Weighted cluster bounds for the Hubbard model on the stub chain at n = 1

Spin-½ electrons move on an infinite one-dimensional lattice with sites A, B and C in each cell. Each cell's bonds, with the far end's cell offset in brackets, are of two types:
  α (backbone): A–B, B–A(1)
  β (stubs): A–C
Coordination numbers are 3 for A, 2 for B, and 1 for C.

  H = −Σ_bonds t T_ij + Σ_sites (U/2) q_i²,

with T_ij = Σ_σ (c†_iσ c_jσ + h.c.) and q_i = n_i − 1. Here t = 1 and U = 8. There is n = 1 electron per site, and e is the ground-state energy per site. How well do clusters of 2 to 8 sites, and stars, bound e from below?

Bounds are rounded outwards (lower ones down, upper ones up), and levels are rounded down unless marked “about”. Unless stated otherwise, gaps and percentages come from the printed numbers.

Single bonds. Sharing each site's terms equally among its bonds writes H as a sum of two-site operators h.
  α, 2 per cell (1 = A, 2 = B): h = −T_12 + (4/3) q_1² + 2 q_2². Its covalent and even ionic singlets form [[0, −2], [−2, 10/3]]. With N = 0 to 4 electrons the lowest levels are 10/3, 5/3 − (1/3)√10 ≥ 0.6125, 5/3 − (1/3)√61 ≥ −0.9368, 5/3 − (1/3)√10 ≥ 0.6125 and 10/3.
  β, 1 per cell (1 = A, 2 = C): h = −T_12 + (4/3) q_1² + 4 q_2². Its covalent and even ionic singlets form [[0, −2], [−2, 16/3]]. The levels are 16/3, 1, −2/3, 1 and 16/3.
The minima add, so e ≥ [2 × (−0.9368) − 0.6667]/3 ≥ −0.8468.

Stars. Give each site its own terms and half of each of its bonds. Its neighbours then enter through a single orbital 2, with hopping ½√(Σt²).
  A: Σt² = 3 × 1², so h = −√0.75 T_12 + 4 q_1², with lowest levels 4, 2 − 0.5√19 ≥ −0.1795, 2 − √7 ≥ −0.6458, 2 − 0.5√19 ≥ −0.1795 and 4 for N = 0 to 4.
  B: Σt² = 2 × 1², so h = −√0.5 T_12 + 4 q_1², with lowest levels 4, 2 − 1.5√2 ≥ −0.1214, 2 − √6 ≥ −0.4495, 2 − 1.5√2 ≥ −0.1214 and 4 for N = 0 to 4.
  C: Σt² = 1², so h = −0.5 T_12 + 4 q_1², with lowest levels 4, 2 − 0.5√17 ≥ −0.0616, 2 − √5 ≥ −0.2361, 2 − 0.5√17 ≥ −0.0616 and 4 for N = 0 to 4.
So e ≥ [−0.6458 − 0.4495 − 0.2361]/3 = −0.4438.

Upper bounds come from trial states. Uncorrelated sites, filled at random so as to minimize just the on-site terms, have energy 0. A Hartree–Fock state (local spins up to 0.48, a net spin of 0.17 per site) gives e ≤ −0.24479. Matrix-product states of bond dimension 16 and 40 give e ≤ −0.30661 and −0.30664, the last with Sᶻ = 1/2 per cell. A gap is the distance from a lower bound to −0.30664, relative to the energy 0.30664 gained over the uncorrelated sites.

Anderson's clusters. Averaging a ground state over the lattice's symmetries keeps its energy and gives equivalent terms equal means. So if a cluster operator h has the same total coefficient, for each type of term, as one cell of H, then 3e = ⟨h⟩, which is at least the lowest level λ of h over all sectors of particle number and Sᶻ. Particle–hole symmetry makes a chemical potential unnecessary. A cluster's means refer to the lowest state of h, or to a mixture if there are several. The table gives the lower bound on e when each total is shared equally, and when the shares are optimized. Sites are named by position, so B1 is site B of cell 1.
row | sites | shape | bonds | largest sector | equal weights | optimized | gap | seconds
(a) | A0 B0 C0 | path | 1α 1β | 9 | −0.60057 | −0.60057 | 96% | <0.1
(b) | B0 A1 B1 C1 | star | 2α 1β | 36 | −0.37977 | −0.37977 | 24% | <0.1
(c) | A0 B0 C0 A1 C1 | path | 2α 2β | 100 | −0.40586 | −0.40586 | 32% | <0.1
(d) | A0 B0 A1 B1 C1 | tree | 3α 1β | 100 | −0.43356 | −0.33216 | 8.3% | <0.1
(e) | A0 B0 C0 A1 B1 C1 | tree | 3α 2β | 400 | −0.38494 | −0.32840 | 7.1% | 0.3
(f) | A0 B0 A1 B1 C1 A2 | tree | 4α 1β | 400 | −0.46153 | −0.32444 | 5.8% | 0.2
(g) | B0 A1 B1 C1 A2 B2 C2 | tree | 4α 2β | 1225 | −0.34805 | −0.31515 | 2.8% | 0.5
(h) | A0 B0 C0 A1 B1 C1 A2 C2 | tree | 4α 3β | 4900 | −0.36132 | −0.31877 | 4.0% | 8
With equal weights (c), (d), (e), (f) and (h) each lose to some smaller cluster. Optimized, (d) with 5 sites beats every equal-weight row.

Number the sites as listed, from 1. Row (d) has bonds α 12 23 34, β 35. Its optimized weights round to
  h = −0.36 T_12 − 1.02 T_23 − 0.62 T_34 − T_35 − 0.08 q_1² + 4.08 q_3² + 3.68 q_2² + 0.32 q_4² + 4 q_5².
With 0, 1, 2, … electrons the lowest levels are about 12.00, 6.56, 2.30, −0.63, −1.000, −0.996, −1.000, −0.63, 2.30, 6.56, 12.00. The proved minimum gives e ≥ −1.00024/3 ≥ −0.33342. A separate certificate, not shown, has less rounded coefficients, and its own minimum over all particle numbers gives −0.33216.

Row (e) has bonds α 12 24 45, β 13 46. Its optimized weights round to
  h = −0.4 T_12 − T_24 − 0.6 T_45 − 0.14 T_13 − 0.86 T_46 − 0.11 q_1² + 4.11 q_4² + 3.67 q_2² + 0.33 q_5² + 1.06 q_3² + 2.94 q_6².
The levels are about 12.00, 6.81, 3.02, 0.47, −0.61, −0.985, −0.985, −0.985, −0.61, 0.47, 3.02, 6.81, 12.00. The proved minimum gives e ≥ −0.98539/3 ≥ −0.32847. A separate certificate with less rounded coefficients gives −0.32840.

Row (f) has bonds α 12 23 34 46, β 35. Its optimized weights round to
  h = −0.38(T_12 + T_46)/2 − 1.62(T_23 + T_34)/2 − T_35 − 0.07(q_1² + q_6²)/2 + 4.07 q_3² + 4(q_2² + q_4²)/2 + 4 q_5².
The levels are about 12.00, 6.74, 2.88, 0.72, −0.967, −0.975, −0.973, −0.975, −0.967, 0.72, 2.88, 6.74, 12.00. The proved minimum gives e ≥ −0.97504/3 ≥ −0.32502. A separate certificate with less rounded coefficients gives −0.32444.

Row (g) has bonds α 12 23 35 56, β 24 57. In its certificate, h is the sum over rows of the coefficient times the average of the operators.
operators | equal share | mean at equal shares (uncertified) | optimized coefficient, rounded
T_ij on α bonds, total −2:
  T_12, T_56 | 1/2 | 0.75 | −0.57
  T_23, T_35 | 1/2 | 0.63 | −1.43
q_i² on B, total 4:
  q_1², q_6² | 2/3 | 0.06 | −0.046
  q_3² | 1/3 | 0.09 | 4.046
The terms that leave no choice add −(T_24 + T_57)/2 + 4(q_2² + q_5²)/2 + 4(q_4² + q_7²)/2.
The levels are about 12.00, 7.52, 4.76, 2.42, 0.58, −0.933, −0.945, −0.945, −0.945, −0.933, 0.58, 2.42, 4.76, 7.52, 12.00. The proved minimum gives e ≥ −0.94544/3 ≥ −0.31515. Equal weights let ⟨T_12⟩ exceed ⟨T_23⟩ by 0.12, and the optimum brings both to about 0.58.

Reweighting (g) gains 0.03290, or 79% of its gap at equal weights. By the unrounded bounds of separate runs, reweighting only q_i² gives 9% of that gain and only T_ij gives 3%.

The gap 0.00851 of (g) splits among the terms of H by the difference of their uncertified means:
term | coefficient per site | mean in the bound | in the best trial state | part of the gap
T_ij on α bonds | −2/3 | 0.58270 | 0.54480 | 0.0253
T_ij on β bonds | −1/3 | 0.63248 | 0.64920 | −0.0056
q_i² on A | 4/3 | 0.10616 | 0.09900 | −0.0095
q_i² on B | 4/3 | 0.06639 | 0.06550 | −0.0012
q_i² on C | 4/3 | 0.04056 | 0.04021 | −0.0005

Result: −0.31515 ≤ e ≤ −0.30664, a gap of 2.8%. The lower bound comes from row (g), as worked above. The best mean-field energy found, −0.24479, is too high by 0.06185 to 0.07036.